Certified correlations of the spin-1 Heisenberg trimerized chain

Each cell n ∈ ℤ has spins aₙ, bₙ and cₙ of length 1 (ħ = 1), and

H = Σₙ [aₙ·bₙ + bₙ·cₙ + 0.75 cₙ·aₙ₊₁].

Bound the mean of O = (cₙ·aₙ₊₁)², averaged over n, in every ground state, and then other correlations.

Bounds are rounded outwards (lower ones down, upper ones up). Widths come from the printed bounds.

The spectrum of O runs from 1 to 4. A matrix-product state of bond dimension χ = 48 has energy at most U = −3.8616 per cell. A ground state of H is a trial state for H + tΣₙO, so if that operator's energy is at least L(t), then t⟨O⟩ ≥ L(t) − U.

For t = 0.25, that operator is the sum of the translates of

K = 0.75 a₁·b₁ + 0.25 a₂·b₂ + b₁·c₁ + 0.75 c₁·a₂ + 0.25 (c₁·a₂)².

The lowest sectors of K begin at −3.251 for total spin 0, −3.3933 for 1 and −2.906 for 2. So ⟨O⟩ ≥ (−3.394 + 3.8616)/0.25 ≥ 1.870.

For t = −0.5, take

K = 0.3 a₁·b₁ + 0.7 a₂·b₂ + b₁·c₁ + 0.75 c₁·a₂ − 0.5 (c₁·a₂)².

The lowest sectors of K begin at −5.006 for total spin 0, −5.290 for 1 and −4.655 for 2. So ⟨O⟩ ≤ (−5.290 + 3.8616)/(−0.5) ≤ 2.857.

Averaged over translations, any state's density matrix on the consecutive sites a₁, b₁, c₁, a₂, b₂, c₂, a₃ (written a₁…a₃) has equal marginals on its first and last four spins. Minimizing the energy over all such matrices, at round values of t picked with hindsight from the optimization below, gives:

t | L(t) | ⟨O⟩
−0.5 | −5.222 | ≤ 2.721
−0.2 | −4.3966 | ≤ 2.675
−0.1 | −4.1440 | ≤ 2.824
0.1 | −3.6746 | ≥ 1.870
0.2 | −3.4580 | ≥ 2.018
0.5 | −2.878 | ≥ 1.967

With t optimized for each side, and shown rounded, the interval closes as follows. Each row rests on separate certificates, which are not printed. Widths are fractions of the operator's spectral range.

best cluster tried of each length, by L(0) | L(0) | best t (lower, upper) | ⟨O⟩ | width | time
a₁…a₂ | −4.214 | 0.3502, −1.7 | 1.861 to 3.908 | 68% | 0.05 s
a₁…b₂ | −3.957 | 0.343, −0.456 | 1.923 to 2.845 | 31% | 0.08 s
a₁…c₂ | −3.957 | 0.458, −0.44642 | 1.951 to 2.840 | 30% | 0.2 s
a₁…a₃ | −3.904 | 0.265, −0.268 | 2.030 to 2.662 | 21% | 1 s

Without any U, a₁…a₃ allows 1 to 4; with U = −2.74999 (χ = 1), 1.005 to 3.766; with U = −3.714 (χ = 2), 1.675 to 3.005; with U = −3.785 (χ = 4), 1.817 to 2.872.

The same method bounds other means. The last two columns, from the density matrix that gives L(0) and from the trial state, are uncertified.

operator | spectral range | proved on a₁…a₃ | width | at L(0) | trial state
aₙ·bₙ | 3 | −1.588 to −1.300 | 9.6% | −1.454 | −1.429
cₙ·aₙ₊₁ | 3 | −1.505 to −1.193 | 10% | −1.364 | −1.338
(aₙ·bₙ)² | 3 | 2.179 to 2.852 | 22% | 2.520 | 2.432
(cₙ·aₙ₊₁)² | 3 | 2.030 to 2.662 | 21% | 2.347 | 2.255
aₙ·cₙ | 3 | 0.675 to 0.967 | 9.7% | 0.855 | 0.801
bₙ·aₙ₊₁ | 3 | 0.590 to 0.921 | 11% | 0.784 | 0.726
aₙ·aₙ₊₁ | 3 | −0.991 to −0.435 | 19% | −0.736 | −0.610
bₙ·bₙ₊₁ | 3 | −0.937 to −0.350 | 20% | −0.658 | −0.519
aₙ·bₙ₊₁ | 3 | 0.303 to 0.820 | 17% | 0.627 | 0.417

These averages over n have consequences. The spins aₙ and bₙ are entangled for at least some n, as −1.3 < −1, the limit for separable states. The spins cₙ and aₙ₊₁ are entangled for at least some n, as −1.193 < −1.